One electron on the bare nuclei of C₄H₃N₃O (SMILES O=C=Nc1ncc[nH]1)

The 11 nuclei of C₄H₃N₃O are fixed by this idealized Z-matrix, in bohr and degrees:
O1
C2 O1 2.2
N3 C2 2.2 O1 180
C4 N3 2.55 C2 112
N5 C4 2.5 N3 132 C2 0
C6 N5 2.6 C4 106.5 N3 180
C7 C6 2.6 N5 110.5 C4 0
N8 C7 2.6 C6 104.5 N5 0
H9 C6 2.05 N5 121.5 C4 180
H10 C7 2.05 C6 132.5 N5 180
H11 N8 1.9 C4 124 N3 0
One nonrelativistic electron in ℝ³ has H = −½Δ − Σ Zᵢ/rᵢ in atomic units. We enclose the deepest levels of this ion, C₄H₃N₃O⁵⁵⁺.

Bounds are rounded outwards (lower ones down, upper ones up). Percentages come from the printed numbers.

Near a nucleus Z, the other 10 attract by Φ + U₁ + U₂ + …, where the multipole Uₗ has the angular mean square (Mₗrˡ)²/(2l+1), so M₁ is the field. Its 1s level should be near e = −Z²/2 − Φ. Distances are shown rounded, but all sums use them unrounded.
O1: Φ = 6/2.2 + 7/4.4 + 6/5.85 + 7/6.28 + 6/8.87 + 6/9.95 + 7/8.36 + 1/10.2 + 1/12.0 + 1/9.24 ≈ 8.865, so e ≈ −40.865. The fields, 1.2 from C2, 0.36 from N3, 0.18 from N5, 0.18 from C4 and 6 more, combine to M₁ = 2.13; M₂ = 0.694 and M₃ = 0.278.
C2: Φ = 8/2.2 + 7/2.2 + 6/3.94 + 7/5.05 + 6/7.51 + 6/8.16 + 7/6.31 + 1/9.11 + 1/10.1 + 1/7.06 ≈ 12.720, so e ≈ −30.720. The fields, 1.7 from O1, 1.4 from N3, 0.39 from C4, 0.27 from N5 and 6 more, combine to M₁ = 0.898; M₂ = 1.48 and M₃ = 0.057.
N3: Φ = 8/4.4 + 6/2.2 + 6/2.55 + 7/4.61 + 2×6/6.61 + 7/4.41 + 1/8.49 + 1/8.43 + 1/4.91 ≈ 12.257, so e ≈ −36.757. The fields, 1.2 from C2, 0.92 from C4, 0.41 from O1, 0.36 from N8 and 6 more, combine to M₁ = 1.88; M₂ = 0.746 and M₃ = 0.369.
C4: Φ = 8/5.85 + 6/3.94 + 7/2.55 + 7/2.5 + 6/4.09 + 6/4.22 + 7/2.59 + 1/6.03 + 1/6.17 + 1/3.98 ≈ 14.604, so e ≈ −32.604. The fields, 1.1 from N5, 1.1 from N3, 1.0 from N8, 0.39 from C2 and 6 more, combine to M₁ = 0.399; M₂ = 0.850 and M₃ = 0.365.
N5: Φ = 8/6.28 + 6/5.05 + 7/4.61 + 6/2.5 + 6/2.6 + 6/4.27 + 7/4.16 + 1/4.07 + 1/6.29 + 1/5.97 ≈ 12.346, so e ≈ −36.846. The fields, 0.96 from C4, 0.89 from C6, 0.40 from N8, 0.33 from N3 and 6 more, combine to M₁ = 1.92; M₂ = 0.562 and M₃ = 0.233.
C6: Φ = 8/8.87 + 6/7.51 + 7/6.61 + 6/4.09 + 7/2.6 + 6/2.6 + 7/4.11 + 1/2.05 + 1/4.26 + 1/5.97 ≈ 11.821, so e ≈ −29.821. The fields, 1.0 from N5, 0.89 from C7, 0.41 from N8, 0.36 from C4 and 6 more, combine to M₁ = 1.94; M₂ = 0.559 and M₃ = 0.262.
C7: Φ = 8/9.95 + 6/8.16 + 7/6.61 + 6/4.22 + 7/4.27 + 6/2.6 + 7/2.6 + 1/4.19 + 1/2.05 + 1/4.04 ≈ 11.633, so e ≈ −29.633. The fields, 1.0 from N8, 0.89 from C6, 0.38 from N5, 0.34 from C4 and 6 more, combine to M₁ = 1.98; M₂ = 0.555 and M₃ = 0.254.
N8: Φ = 8/8.36 + 6/6.31 + 7/4.41 + 6/2.59 + 7/4.16 + 6/4.11 + 6/2.6 + 1/6.12 + 1/4.09 + 1/1.9 ≈ 12.192, so e ≈ −36.692. The fields, 0.89 from C4, 0.89 from C7, 0.40 from N5, 0.36 from N3 and 6 more, combine to M₁ = 1.74; M₂ = 0.579 and M₃ = 0.261.

Cutting space into disjoint balls and their exterior, with Neumann conditions, lowers every level. For a nucleus alone in a ball of radius d, the slopes of hydrogen's regular s and p solutions at Zd give floors, in units of Z²: O (d = 0.9) has its first two levels above −0.501×64 and −0.167×64; N (d = 0.8) has its first two levels above −0.503×49 and −0.181×49; C (d = 0.8) has its first two levels above −0.509×36 and −0.193×36; H (d = 0.6) has no level under −2.557. In C4's ball the others attract by at most Σ Z/(distance − 0.8) ≈ 8/5.05 + 6/3.14 + 7/1.75 + 7/1.7 + 6/3.29 + 6/3.42 + 7/1.79 + 1/5.23 + 1/5.37 + 1/3.18, which rounds up to 19.8. The exterior's potential is harmonic, so it is lowest on some ball's surface. For each ball, here are that attraction, the floors under its first two levels, and the floor under the potential on its surface.
ball | others | first | second | surface
O1 | 11.9 | −44.0 | −22.6 | −20.8
C2 | 17.7 | −36.1 | −24.7 | −25.2
N3 | 16.3 | −41.0 | −25.2 | −25.1
C4 | 19.8 | −38.2 | −26.8 | −27.3
N5, N8 | 16.1 | −40.8 | −25.0 | −24.9
C6 | 15.6 | −34.0 | −22.6 | −23.1
C7 | 15.3 | −33.7 | −22.3 | −22.8
H11 (the worst H) | 15.2 | −17.8 | – | −16.9
So at most 8 levels lie under ρ = −27.3, set by C4's surface, and the ground energy is at least −44, against −1568 for the united atom.

With that count, Temple's lower bound lies about σ²/(−27.3 − e) under the energy of a trial function with variance σ². A plain 1s has σ² ≈ M₁²/Z² + 9M₂²/2Z⁴ + 45M₃²/Z⁶. The factor 1 + Σ Uₗ(1/(lZ²) + r/((l+1)Z)), over l ≤ L, cancels those multipoles and gains about 9M₁²/4Z⁴ + 15M₂²/2Z⁶ + 525M₃²/8Z⁸.
O1: σ² ≈ 2.13²/64 + 0.694²/910 + 0.278²/5825 ≈ 0.071, and with every remainder bounded it is at most 0.072, costing 0.072/13.6 = 0.0053. Polarizing gains 0.0025 + 1.4×10⁻⁵ + 3.0×10⁻⁷, and leaves σ² ≤ 0.00081, 7.3×10⁻⁵, 5.3×10⁻⁵ for L = 1, 2, 3.
C2: σ² ≈ 0.898²/36 + 1.48²/288 + 0.057²/1037 ≈ 0.030, and with every remainder bounded it is at most 0.031, costing 0.031/3.42 = 0.0091. Polarizing gains 0.0014 + 0.00035 + 1.3×10⁻⁷, and leaves σ² ≤ 0.0082, 0.00021, 0.00021 for L = 1, 2, 3.
N3: σ² ≈ 1.88²/49 + 0.746²/534 + 0.369²/2614 ≈ 0.073, and with every remainder bounded it is at most 0.074, costing 0.074/9.46 = 0.0078. Polarizing gains 0.0033 + 3.5×10⁻⁵ + 1.6×10⁻⁶, and leaves σ² ≤ 0.0012, 0.00017, 9.4×10⁻⁵ for L = 1, 2, 3.
C4: σ² ≈ 0.399²/36 + 0.850²/288 + 0.365²/1037 ≈ 0.0071, and with every remainder bounded it is at most 0.0073, costing 0.0073/5.30 = 0.0014. Polarizing gains 0.00028 + 0.00012 + 5.2×10⁻⁶, and leaves σ² ≤ 0.0028, 0.00017, 2.1×10⁻⁵ for L = 1, 2, 3.
N5: σ² ≈ 1.92²/49 + 0.562²/534 + 0.233²/2614 ≈ 0.076, and with every remainder bounded it is at most 0.077, costing 0.077/9.55 = 0.0081. Polarizing gains 0.0035 + 2.0×10⁻⁵ + 6.2×10⁻⁷, and leaves σ² ≤ 0.00082, 0.00013, 9.5×10⁻⁵ for L = 1, 2, 3.
C6: σ² ≈ 1.94²/36 + 0.559²/288 + 0.262²/1037 ≈ 0.11, and with every remainder bounded it is at most 0.11, costing 0.11/2.52 = 0.044. Polarizing gains 0.0065 + 5.0×10⁻⁵ + 2.7×10⁻⁶, and leaves σ² ≤ 0.0020, 0.00046, 0.00037 for L = 1, 2, 3.
C7: σ² ≈ 1.98²/36 + 0.555²/288 + 0.254²/1037 ≈ 0.11, and with every remainder bounded it is at most 0.12, costing 0.12/2.33 = 0.052. Polarizing gains 0.0068 + 5.0×10⁻⁵ + 2.5×10⁻⁶, and leaves σ² ≤ 0.0021, 0.00048, 0.00040 for L = 1, 2, 3.
N8: σ² ≈ 1.74²/49 + 0.579²/534 + 0.261²/2614 ≈ 0.062, and with every remainder bounded it is at most 0.063, costing 0.063/9.39 = 0.0067. Polarizing gains 0.0028 + 2.1×10⁻⁵ + 7.8×10⁻⁷, and leaves σ² ≤ 0.00086, 9.9×10⁻⁵, 6.8×10⁻⁵ for L = 1, 2, 3.

Lehmann's method treats the 8 functions together: if (H−λ)(H−ρ) is negative on the span of m of them, m levels lie between λ and ρ. Terms between sites are bounded by Cauchy–Schwarz. This and Ritz's upper bounds take 1.3 s of interval arithmetic. The table has each level's enclosure without polarization, its widths before rounding as L grows, and the best enclosure.
level | near | L=0 | widths at L=1, 2, 3 | best | width/Φ
1 | O1 | [−40.8701, −40.8647] | 6×10⁻⁵, 5×10⁻⁶, 3×10⁻⁶ | [−40.867250, −40.867245] | 6×10⁻⁵%
2 | N5 | [−36.8540, −36.8459] | 8×10⁻⁵, 1×10⁻⁵, 9×10⁻⁶ | [−36.849482, −36.849472] | 8×10⁻⁵%
3 | N3 | [−36.7653, −36.7574] | 0.0001, 2×10⁻⁵, 9×10⁻⁶ | [−36.760825, −36.760815] | 8×10⁻⁵%
4 | N8 | [−36.6988, −36.6920] | 9×10⁻⁵, 1×10⁻⁵, 6×10⁻⁶ | [−36.694944, −36.694936] | 7×10⁻⁵%
5 | C4 | [−32.6058, −32.6043] | 0.0005, 3×10⁻⁵, 5×10⁻⁶ | [−32.604799, −32.604793] | 4×10⁻⁵%
6 | C2 | [−30.7291, −30.7199] | 0.002, 7×10⁻⁵, 7×10⁻⁵ | [−30.72180, −30.72172] | 0.0006%
7 | C6 | [−29.863, −29.820] | 0.0008, 0.0002, 0.0001 | [−29.8274, −29.8271] | 0.003%
8 | C7 | [−29.681, −29.632] | 0.0009, 0.0002, 0.0002 | [−29.6400, −29.6398] | 0.002%

The N levels spread over at least 0.154, from N5 up to N8. The C levels spread over at least 2.96, from C4 up to C7. To more digits C7's e is in [−29.6329190, −29.6329189], so level 8 lies between 0.00688 and 0.00709 below it. The balls' −44 was 7.7% too low.